19 free fermions in a polyomino of 13 squares

A B · C · ·
D E F G H I
J K L M · ·

A to M are unit squares. Spinless fermions fill the lowest 19 levels λₙ of the continuum −∇² in their union, which has hard walls. Bound each level and the total energy. How sharp is Yang's inequality?

Bounds are rounded outwards (lower ones down, upper ones up). Gaps and percentages come from the printed bounds.

With area 13, the Li–Yau bound on the sum is 2π×19²/13 ≥ 174.4. Cutting the region into rectangles, and freeing each side that isn't entirely wall, lowers every level. A rectangle's levels are π² times the sum of (half-waves/length)² along x and y:

piece | size | hard on | levels/π²
AB | 2×1 | left, right, top | (1/2)² + (1/2)² = 1/2; 1 + (1/2)² = 5/4; too high: (1/2)² + (3/2)² = 5/2
C | 1×1 | left, right, top | 1 + (1/2)² = 5/4; too high: 1 + (3/2)² = 13/4
DEFGJKLM | 4×2 | left, bottom | (1/8)² + (1/4)² = 5/64; (3/8)² + (1/4)² = 13/64; (5/8)² + (1/4)² = 29/64; (1/8)² + (3/4)² = 37/64; (3/8)² + (3/4)² = 45/64; (7/8)² + (1/4)² = 53/64; (5/8)² + (3/4)² = 61/64; (7/8)² + (3/4)² = 85/64; (9/8)² + (1/4)² = 85/64; (1/8)² + (5/4)² = 101/64; (3/8)² + (5/4)² = 109/64; (9/8)² + (3/4)² = 117/64; (5/8)² + (5/4)² = 125/64; (11/8)² + (1/4)² = 125/64; too high: (7/8)² + (5/4)² = 149/64
HI | 2×1 | right, bottom, top | (1/4)² + 1 = 17/16; (3/4)² + 1 = 25/16; too high: (5/4)² + 1 = 41/16

Hard partitions raise every level:

piece | size | levels/π²
AB, HI | 2×1 | (1/2)² + 1 = 5/4; 1 + 1 = 2; too high: (3/2)² + 1 = 13/4
C | 1×1 | 1 + 1 = 2; too high: 1 + 2² = 5
DEFGJKLM | 4×2 | (1/4)² + (1/2)² = 5/16; (1/2)² + (1/2)² = 1/2; (3/4)² + (1/2)² = 13/16; (1/4)² + 1 = 17/16; (1/2)² + 1 = 5/4; 1 + (1/2)² = 5/4; (3/4)² + 1 = 25/16; (5/4)² + (1/2)² = 29/16; 1 + 1 = 2; (1/4)² + (3/2)² = 37/16; (1/2)² + (3/2)² = 5/2; (3/2)² + (1/2)² = 5/2; (5/4)² + 1 = 41/16; (3/4)² + (3/2)² = 45/16; too high: 1 + (3/2)² = 13/4

Crouzeix–Raviart levels μₙ on triangles of diameter at most h give 1/λₙ ≤ 1/μₙ + (0.1893h)² (Liu). This proves λ₂₃ ≥ 29, which lets the Lehmann–Goerisch method turn 22 piecewise polynomial Ritz functions into lower bounds. Level by level, there are four lower bounds and two upper ones:

n | ≥ cut | ≥ enclosing 6×3 box | ≥ Liu | ≥ Lehmann | ≤ Ritz | ≤ partitioned
1 | 0.77 | 1.37 | 2.49 | 2.5106 | 2.5107 | 3.09
2 | 2.00 | 2.19 | 3.95 | 3.9941 | 3.9942 | 4.94
3 | 4.47 | 3.56 | 6.03 | 6.0933 | 6.0934 | 8.02
4 | 4.93 | 4.66 | 7.21 | 7.2988 | 7.2989 | 10.49
5 | 5.70 | 5.48 | 9.01 | 9.1380 | 9.1382 | 12.34
6 | 6.93 | 5.48 | 10.73 | 10.8575 | 10.8577 | 12.34
7 | 8.17 | 6.85 | 11.38 | 11.5350 | 11.5351 | 12.34
8 | 9.40 | 7.95 | 11.81 | 11.9355 | 11.9357 | 12.34
9 | 10.48 | 8.77 | 12.68 | 12.8482 | 12.8483 | 15.43
10 | 12.33 | 10.14 | 14.20 | 14.4202 | 14.4204 | 17.89
11 | 12.33 | 10.96 | 15.36 | 15.6456 | 15.6458 | 19.74
12 | 13.10 | 10.96 | 16.13 | 16.3858 | 16.3860 | 19.74
13 | 13.10 | 11.24 | 17.96 | 18.2657 | 18.2660 | 19.74
14 | 15.42 | 12.33 | 19.27 | 19.5891 | 19.5902 | 19.74
15 | 15.57 | 14.25 | 19.35 | 19.7391 | 19.7393 | 22.83
16 | 16.80 | 14.25 | 21.94 | 22.4216 | 22.4237 | 24.68
17 | 18.04 | 14.53 | 22.10 | 22.6015 | 22.6030 | 24.68
18 | 19.27 | 16.72 | 22.98 | 23.4763 | 23.4790 | 25.30
19 | 19.27 | 17.82 | 23.96 | 24.5547 | 24.5584 | 27.76

Below, bracketing sums the cut and partitioned columns, and the finer Liu row and the last row sum theirs. The other rows are separate runs. Rows with a polynomial degree use Lehmann–Goerisch and Ritz, on meshes that are plain or graded towards the re-entrant corners. Liu's totals are compared with the last upper bound.

method | size | total ≥ | total ≤ | gap/upper | time
bracketing | 4 and 4 pieces | 208 | 314 | 34% | –
Liu, h = 0.50 | 292 edges | 216.1 | – | 21% | 60 ms
Liu, h = 0.13 | 4912 edges | 268.5 | – | 1.8% | 0.6 s
degree 2 | 85 functions | no bound, as Ritz value 22 is 33.20 | 303.7 | – | 7 ms
degree 3 | 205 functions | 252 | 276 | 8.7% | 20 ms
degree 3, graded | 613 functions | 266.1 | 274.5 | 3.1% | 60 ms
degree 5, graded | 2921 functions | 273.310 | 273.324 | 0.0051% | 0.2 s

In the plane, Yang's second inequality limits each level to three times the mean of those before it. For n = 2 to 19, the Ritz values make that at most 7.54, 9.76, 12.6, 15.0, 17.5, 20.0, 22.1, 23.8, 25.5, 27.2, 29.0, 30.7, 32.6, 34.4, 36.1, 38.1, 39.8, 41.5. It comes closest at n = 3, where Lehmann's bound is 62% of the limit.